Boundary terms in a cluster bound for the Hubbard model of polyacene

An infinite chain of C4H2 units is modelled by one π orbital on each of the sites A, B, C, D (carbon). Each cell's bonds, with the far end's cell offset in brackets, are of two types:
  α: A–B, C–D, B–A(1), D–C(1), with t = 2.4
  β: A–C, with t = 2.2
Coordination numbers are 3 for A and C, and 2 for B and D.

  H = −Σ_bonds t T_ij + Σ_sites (U/2) q_i²,

with T_ij = Σ_σ (c†_iσ c_jσ + h.c.) and q_i = n_i − 1. Here U = 4. Energies are in eV. There is n = 1 electron per site, and e is the ground-state energy per site.

Take the cluster A0 B0 A1 B1 C1, with sites numbered 1 to 5 in that order. Sites are named by position, so B1 is site B of cell 1. Which equalities between the means of equivalent operators raise its lower bound on e most, once the weights of H's own terms are optimized?

Bounds are rounded outwards (lower ones down, upper ones up). Gaps and percentages come from the printed numbers.

Averaging a ground state over the lattice's symmetries keeps its energy and gives equivalent terms equal means. The equivalent sites are A ~ C and B ~ D. So if a cluster operator h has the same total coefficient, for each type of term, as one cell of H, then 4e = ⟨h⟩, which is at least the lowest level λ of h over all sectors of particle number and Sᶻ. Particle–hole symmetry makes a chemical potential unnecessary. A cluster's means refer to the lowest state of h, or to a mixture if there are several. The cluster has the bonds α 12 23 34, β 35. Equal weights give
  h = −3.2(T_12 + T_23 + T_34) − 2.2 T_35 + (4/3)(q_1² + q_3² + q_5²) + 2(q_2² + q_4²),
and e ≥ −3.0873. The largest sector has 100 states. Some of the means that should agree are (uncertified)
  q_1² 0.385, q_3² 0.433, q_5² 0.188;
  q_2² 0.405, q_4² 0.332;
  T_12 1.772, T_23 0.815, T_34 1.489.
The optimized weights round to
  h = −0.68 T_12 − 4.78 T_23 − 4.14 T_34 − 2.2 T_35 − 0.23 q_1² + 4.33 q_3² − 0.1 q_5² + 3.2 q_2² + 0.8 q_4².
With 0, 1, 2, … electrons the lowest levels are about 8.00, −2.03, −9.49, −10.62, −10.874, −10.873, −10.874, −10.62, −9.49, −2.03, 8.00. The proved minimum gives e ≥ −10.8745/4 ≥ −2.7187. A separate certificate, not shown, has less rounded coefficients, and its own minimum over all particle numbers gives −2.7184.

Upper bounds come from trial states. Uncorrelated sites, filled at random so as to minimize just the on-site terms, have energy 0. A Hartree–Fock state (local spins up to 0.15, hardly any net spin) gives e ≤ −2.3385. Matrix-product states of bond dimension 16, 40 and 100 give e ≤ −2.3489, −2.4179 and −2.4330. A gap is the distance from a lower bound to −2.4330, relative to the energy 2.4330 gained over the uncorrelated sites.

If operators F and G are equivalent in the lattice, a multiple of F − G may be added to h, and the best one forces ⟨F⟩ = ⟨G⟩. We write S_i for the spin at i, X_ij = Σ_σ (c†_iσ c_jσ + h.c.)(n_i,−σ − ½), Y_ij = Σ_σ (c†_iσ c_jσ + h.c.)(n_i,−σ − n_j,−σ)² and S_ij = ½ c†_i σ c_j + h.c. (σ being the Pauli matrices). For the five types of operator whose means disagree most, among simple ones on up to three orbitals, imposing just the most violated relation gives
  X_54 − X_52, with mean 0.287: e ≥ −2.7101;
  X_45 − X_25, with mean 0.132: e ≥ −2.7070;
  q_5² T_23 − q_5² T_34, with mean 0.110: e ≥ −2.7124;
  q_2² T_35 − q_4² T_35, with mean 0.080: e ≥ −2.7089;
  S_3·S_4 − S_1·S_2, with mean 0.077: e ≥ −2.6964.
Each step below makes such trials and keeps the best, reoptimizing all coefficients. An arrow is a translation, and ~ another symmetry.
step | F | G | their sites | ⟨F⟩, ⟨G⟩ before | both after | lower bound | its rise as a share of the starting gap
1 | S_3·S_4 | S_1·S_2 | A1 B1 → A0 B0 | −0.203, −0.280 | −0.220 | −2.6964 | 7.7%
2 | X_45 | X_25 | B1 C1 ~ B0 C1 | 0.079, −0.022 | −0.007 | −2.6908 | 2.0%
3 | Y_12 | Y_23 | A0 B0 ~ B0 A1 | 0.991, 0.958 | 0.965 | −2.6884 | 0.8%
4 | S_4·S_25 | S_2·S_45 | B1 B0 C1 ~ B0 B1 C1 | 0.021, −0.014 | 0.007 | −2.6869 | 0.5%
5 | S_4·S_5 | S_2·S_5 | B1 C1 ~ B0 C1 | 0.018, −0.002 | 0.012 | −2.6863 | 0.2%
6 | X_52 | X_54 | C1 B0 ~ C1 B1 | 0.071, 0.013 | 0.043 | −2.6861 | 0.1%
7 | q_2² q_3² | q_3² q_4² | B0 A1 ~ A1 B1 | 0.208, 0.203 | 0.206 | −2.6858 | 0.1%
8 | X_13 | X_31 | A0 A1 ~ A1 A0 | −0.009, −0.012 | −0.011 | −2.6857 | 0.04%
9 | X_24 | X_42 | B0 B1 ~ B1 B0 | 0.043, 0.038 | 0.041 | −2.6857 | 0%

At step 3 the largest mismatch, 0.056 between X_52 and X_54, would have gained 0.0004, against 0.0024 for the one kept.

Optimizing the weights of H's terms imposes 5 relations and gives −2.7184. Whole families, with P_ij = c†_i↑ c†_i↓ c_j↓ c_j↑ + h.c. and R_kij = c†_k↑ c†_k↓ (c_i↓ c_j↑ + c_j↓ c_i↑) + h.c., add to that:
family | more relations | lower bound | share of that gap closed
+ S_i·S_j | 3 | −2.6954 | 8.1%
+ X_ij | 4 | −2.7005 | 6.3%
+ q_k² T_ij | 4 | −2.7028 | 5.5%
+ P_ij | 3 | −2.7048 | 4.8%
+ q_k² S_i·S_j | 6 | −2.7060 | 4.3%
+ q_i q_j | 3 | −2.7062 | 4.3%
+ R_kij | 2 | −2.7154 | 1.1%
+ q_k T_ij | 2 | −2.7156 | 1.0%
+ S_k·S_ij | 2 | −2.7163 | 0.7%
+ Y_ij | 2 | −2.7166 | 0.6%
+ the families on up to two orbitals together | 18 | −2.6855 | 12%
+ the families on up to three orbitals together | 34 | −2.6851 | 12%
The first eight families' largest mismatches at the optimized weights are S_3·S_4 −0.203 against S_1·S_2 −0.280; X_54 0.198 against X_52 −0.089; q_5² T_23 0.550 against q_5² T_34 0.440; P_25 −0.002 against P_45 −0.073; q_5² S_3·S_4 −0.053 against q_5² S_2·S_3 −0.101; q_2 q_5 −0.002 against q_4 q_5 −0.073; R_245 −0.013 against R_425 −0.066; q_2 T_45 −0.013 against q_4 T_25 −0.066.
The family q_i² q_j², with three relations, gains next to nothing alone and has no row. The last row took 2 s from a warm start, and the nine chosen relations reach 98% of its gain over their starting point.

The gap 0.2521 of the best bound splits among the terms of H by the difference of their uncertified means:
term | coefficient per site | mean in the bound | in the best trial state | part of the gap
q_i² on A and C | 1 | 0.398 | 0.409 | 0.011
q_i² on B and D | 1 | 0.374 | 0.368 | −0.006
T_ij on α bonds | −2.4 | 1.292 | 1.144 | 0.355
T_ij on β bonds | −0.55 | 0.647 | 0.843 | −0.108

Result: −2.6851 ≤ e ≤ −2.4330 eV, a gap of 10%. The lower bound comes from adding the families on up to three orbitals together, by a separate certificate that is not shown. The best mean-field energy found, −2.3385, is too high by 0.0945 to 0.3466.